Interstitial ordering on the pyrochlore lattice, with V₁, V₂, V₃ and W

The infinite pyrochlore lattice has sites (0,0,0), (1,1,0), (1,0,1), (0,1,1), repeated with periods (2,2,0), (2,0,2) and (0,2,2), with metric R² = x² + y² + z². Each site has an occupation n = 0 or 1, and H = Σ V nᵢnⱼ + Σ W nᵢnⱼnₖ, counting each pair once, with couplings labelled by symmetry class. The particles model guest atoms in the octahedral sites of a spinel framework, ignoring any lower symmetry of the host. W acts on every image of the equilateral triangle (0,0,0), (1,1,0), (1,0,1) (2 per site).

class | R² | example | pairs per site
1 | 2 | (0,0,0) to (1,1,0) | 3
2 | 6 | (0,0,0) to (2,−1,1) | 6
3 | 8 | (0,0,0) to (−2,2,0), no site at its midpoint | 3

Bound the least energy per site E₀ at each filling θ from 0 to 1/3, for (V₁, V₂, V₃, W) = (4, 1, 1, −1).

With spatial averages θ = ⟨n⟩, P = ⟨nᵢnⱼ⟩ and T = ⟨nᵢnⱼnₖ⟩, the energy per site is E = 3V₁P₁ + 6V₂P₂ + 3V₃P₃ + 2WT. An inequality that holds in every state of a small cluster can be averaged over all the cluster's symmetry images. That makes it a linear constraint on these moments in any configuration, periodic or not. Below, a, b, c, … are the values on a cluster's sites, in order, and brackets give the classes of their pairs. Coexisting domains of two structures attain the chord between their points (θ, E). Kanamori's method proves a chord to be E₀ by writing E minus the chord as a sum of nonnegative terms.

For (4, 1, 1, −1), E = 12P₁ + 6P₂ + 3P₃ − 2T. A search of periodic cells suggests these structures, with moments (θ, P₁, P₂, P₃, T):
I: the empty lattice; (0, 0, 0, 0, 0); E = 0
II: particles only at (0,0,0), (2,2,0), (−1,3,0), (1,5,0), (0,−1,3), (3,0,3), (−2,1,3), (1,2,3), with periods (4,4,0), (4,−4,0), (2,0,6) (48-site cell); (1/6, 0, 0, 0, 0); E = 0
III: particles only at (0,0,0), (0,5,1), with periods (2,0,2), (0,2,2), (2,2,−4) (8-site cell); (1/4, 0, 1/24, 1/12, 0); E = 1/2
IV: particles only at (0,−2,−2), (2,0,−2), (1,3,−2), (0,0,0), (2,2,0), (−1,3,0), (1,5,0), (2,−1,1), (0,1,1), (3,2,1), (1,4,1), (1,−2,3), (−1,0,3), (2,1,3), (0,3,3), (1,1,4), with periods (4,4,0), (4,−4,0), (2,0,6) (48-site cell); (1/3, 1/18, 1/12, 1/18, 0); E = 4/3

On the equilateral triangle a (0,0,0), b (1,1,0), c (1,0,1) [all pairs in class 1; abc in T], ⟨ab(1−c) + ac(1−b) + bc(1−a)⟩ = 3P₁ − 3T, so L₁ = P₁ − T ≥ 0.
Chord I–II is exact, as E = 2L₁ + 10P₁ + 6P₂ + 3P₃ ≥ 0.
On the 6-site cluster a (1,1,0), b (2,2,0), c (1,0,1), d (0,1,1), e (2,0,2), f (0,2,2) [ab, ac, ad, cd, ce, df in class 1; ae, af, bc, bd, cf, de in 2; be, bf, ef in 3], the integer N = a+b+c+d+e+f has ⟨N⟩ = 6θ and ⟨N²⟩ = 6θ + 12P₁ + 12P₂ + 6P₃, so (N−1)(N−2) ≥ 0 gives L₂ = 1 − 6θ + 6P₁ + 6P₂ + 3P₃ ≥ 0.
Chord II–III is exact, as E − (6θ − 1) = 2L₁ + L₂ + 4P₁ ≥ 0.
On the regular tetrahedron a (0,0,0), b (1,1,0), c (1,0,1), d (0,1,1), add these lines, whose means follow the arrows:
  −4(a + b + c + d) → −16θ
  4(ab + ac + ad + bc + bd + cd) → 24P₁
  −3(abc + abd + acd + bcd) → −12T
Over 2⁴ states the least sum is −4, so L₃ = 1 − 4θ + 6P₁ − 3T ≥ 0.
Chord III–IV is exact, as E − (10θ − 2) = L₂ + L₃ + T ≥ 0.

So at chemical potential μ the ground state has θ = 1/6 for 0 < μ < 6 and θ = 1/4 for 6 < μ < 10. A linear program at fixed θ also bounds E₀, starting from the range that the one-site moment leaves each term alone (Fréchet's inequalities). The table gives its bound at the θ of II, III and IV as larger clusters are admitted, and the worst gap there, relative to the 25/27 by which IV beats a random arrangement with the same θ, which has E = 61/27.

θ | 1/6 | 1/4 | 1/3 | gap
each term alone (Fréchet) | −1/3 | −1/2 | −2/3 | 216%
plus L on ≤ 3 sites | 0 | 0 | 0 | 144%
plus L on ≤ 4 sites | 0 | 0 | 2/3 | 72%
plus L on ≤ 6 sites | 0 | 1/2 | 4/3 | 0

The searches whose results were kept took 0.5 s, with candidate clusters and inequalities already listed.